Error bounds on the occupation of 3au in biacetyl

Biacetyl, C₄H₆O₂, has the SMILES CC(=O)C(C)=O, whose order numbers its heavy atoms. The conformer taken has these (x, y, z) in Å and their images under x → −x and (y, z) → (−y, −z): C1 (0, 0.85, −1.79), C2 (0, −0.23, −0.74), O3 (0, −1.43, −0.99), H on C1 (−0.88, 1.50, −1.66), H on C1 (0, 0.40, −2.78). Ĥ is the Coulomb Hamiltonian of 32 electrons (14 more are frozen) in 18 orbitals: 4bu² 5ag² 5bu² 6ag² 6bu² 7ag² 7bu² 1au² 8ag² 1bg² 8bu² 9ag² 2au² 9bu² 2bg² 10ag² of Hartree–Fock (RHF) in cc-pVDZ, and the lowest 2 of the 13 virtual combinations closest to the STO-3G space. Its rounded integrals define a finite-basis problem, not the continuum one. Energies are in mEh, with totals counted from E(RHF) = −304.710 Eh. The Fock levels are 4bu −1398, 5ag −1035, 5bu −1019 (27% on H), 6ag −869, 6bu −725, 7ag −691, 7bu −658, 1au −626 (23% on H), 8ag −607, 1bg −587 (38% on H), 8bu −584 (44% on H), 9ag −550 (41% on H), 2au −514 (24% on H), 9bu −501, 2bg −498, 10ag −408, 3au 142 and 3bg 298. Percentages are uncertified weights of orbitals on atoms (all H together) and, below, of vectors in excitations i → a of the RHF determinant (only the largest are listed).

ψ is the lowest of 2265 ¹Ag states (in C₂h), and A is the occupation of 3au, the number of electrons in that orbital. Operators are projected on these states. Enclose ⟨A⟩ in ψ from the means E, a and standard deviations σ, Δ of Ĥ, A in trial states φ: Ritz vectors in the Hartree–Fock determinant's Krylov spaces. A sharp floor under the second level may be used. Bounds are rounded outwards. Widths are taken from the printed bounds; other table entries, intermediate steps and diagnostics use unrounded values.

As an exception, ratios quoted in the text come from the printed numbers. Bounds on sin θ are rounded up, and the worst-case cos θ down.

The one-electron matrix of A has the rounded eigenvalues 0 (×17), 1. Filling the unrounded ones from either end with 16 pairs gives A₋ = 0 ≤ A ≤ A₊ = 2. The determinant is an eigenstate of A, with Δ = 0, and its σ² = 242² is 20% 2au 2bg → 3au 3bg, 12% 1au 2bg → 3au 3bg and 12% 2bg² → 3au². The second ¹Ag level (60% 10ag² → 3au²), rounded down, is β = 259. A verified Cholesky factorization of Ĥ − β plus a rank-one term proves that only ψ lies below it (this step needs the whole matrix, and is not timed below).

Write ψ = φ cos θ + χ sin θ, with χ ⊥ φ. Any admixture of levels above β adds to the spread of φ's energy, so (Temple, Eckart) tan θ ≤ σ/(β − E), which for Krylov 2 is 111.3/(259 + 52.5): at worst, sin θ = 0.337 and cos θ = 0.9415. If B ⪰ 0 has mean b in φ, Cauchy–Schwarz gives ⟨B⟩ ≥ ⟨ψ|B|φ⟩²/b ≥ (b cos θ − Δ sin θ)²/b for a positive bracket (Weinhold). Here a = 0.052 and Δ = 0.2839. For B = A the bracket is 0.052×0.9415 − 0.2839×0.337 = −0.047, which adds nothing to A₋. For B = 2 − A the bracket is 1.948×0.9415 − 0.2839×0.337 = 1.738, so ⟨A⟩ ≤ 2 − 1.738²/1.948 ≈ 0.45.

The same steps for each trial state, with the milliseconds taken to find it, give:
φ | dimension | ms | E | σ | a | Δ | sin θ ≤ | lower | upper
RHF | 1 | <0.1 | 0.0 | 242 | 0.000 | 0 | 0.683 | A₋ | 0.94
Krylov 2 | 2 | 6 | −52.5 | 111 | 0.052 | 0.284 | 0.337 | A₋ | 0.45
Krylov 4 | 4 | 12 | −60.5 | 31.3 | 0.081 | 0.355 | 0.0977 | 0.02 | 0.17
Krylov 6 | 6 | 19 | −61.2 | 10.9 | 0.086 | 0.366 | 0.0340 | 0.062 | 0.113
Krylov 8 | 8 | 25 | −61.3 | 2.78 | 0.086 | 0.365 | 0.00868 | 0.079 | 0.093
Krylov 12 | 12 | 38 | −61.3 | 0.383 | 0.0860 | 0.365 | 0.00120 | 0.0851 | 0.0869
Krylov 16 | 16 | 52 | −61.3 | 0.0456 | 0.08604 | 0.365 | 0.000143 | 0.08593 | 0.08615

The width at Krylov 16 is 0.26% of 0.0860, the distance from RHF's 0 to the uncertified true 0.0860.

Diagonalization (uncertified) gives E₀ = −61.30 and ⟨A⟩ = 0.086041, and locates the slack. For some of the trial states, the table compares the bound on sin θ that an exact E₀ would allow with the true value, and then shows what the error χ is made of and how much it changes ⟨A⟩:
φ | E − E₀ | Eckart's √((E − E₀)/(β − E₀)) | true sin θ | χ | unsigned cosine of χ and (A − a)φ | linear term, sin 2θ ⟨χ, Aφ⟩ | ⟨A⟩ − a
Krylov 2 | 8.8 | 0.17 | 0.10 | 54% doubles | 0.40 | 0.023 | 0.034
Krylov 4 | 0.79 | 0.050 | 0.035 | 79% singles | 0.15 | 0.0039 | 0.0049
Krylov 6 | 0.076 | 0.016 | 0.0098 | 66% singles | 0.0070 | −5.0×10⁻⁵ | 5.2×10⁻⁵
Krylov 8 | 0.0060 | 0.0044 | 0.0030 | 56% singles | 0.092 | 0.00020 | 0.00021
Krylov 12 | 9.0×10⁻⁵ | 0.00053 | 0.00034 | 81% doubles | 0.19 | 4.8×10⁻⁵ | 4.8×10⁻⁵

At Krylov 4, the bound on sin θ is 2.8 times the truth: it allows for an error only 320 above E₀, while the root-mean-square excitation is 891. For Krylov 4, (A − a)φ is 92% doubles and χ mainly singles, and taking the two as parallel overstates the linear term 6.7-fold.

With Krylov 16's sin θ ≤ 0.000143, other observables are bounded too:
observable | range | RHF | a | Δ | lower | upper
number of promoted electrons, the total occupation of the orbitals that RHF leaves empty | [0, 4] | 0 | 0.13629 | 0.509 | 0.13614 | 0.13644
spatial extent, Σr² over the 32 active electrons, about the centre of nuclear charge (in a₀²) | [393.5, 479.5] | 461.0758 | 460.3722 | 7.17 | 460.3701 | 460.3743

Varying C2–C4 (moving its two sides rigidly), with new orbitals, Krylov 16 gives:
C2–C4 | β − E | σ | sin θ ≤ | range | a | Δ | lower | upper
1.30 Å | 266 | 0.0664 | 0.000250 | [0, 2] | 0.10752 | 0.417 | 0.10731 | 0.10773
1.55 Å | 320 | 0.0456 | 0.000143 | [0, 2] | 0.08604 | 0.365 | 0.08593 | 0.08615
1.80 Å | 338 | 0.0364 | 0.000108 | [0, 2] | 0.07538 | 0.337 | 0.07531 | 0.07546

So ⟨A⟩ falls at each step from 1.30 Å to 1.80 Å.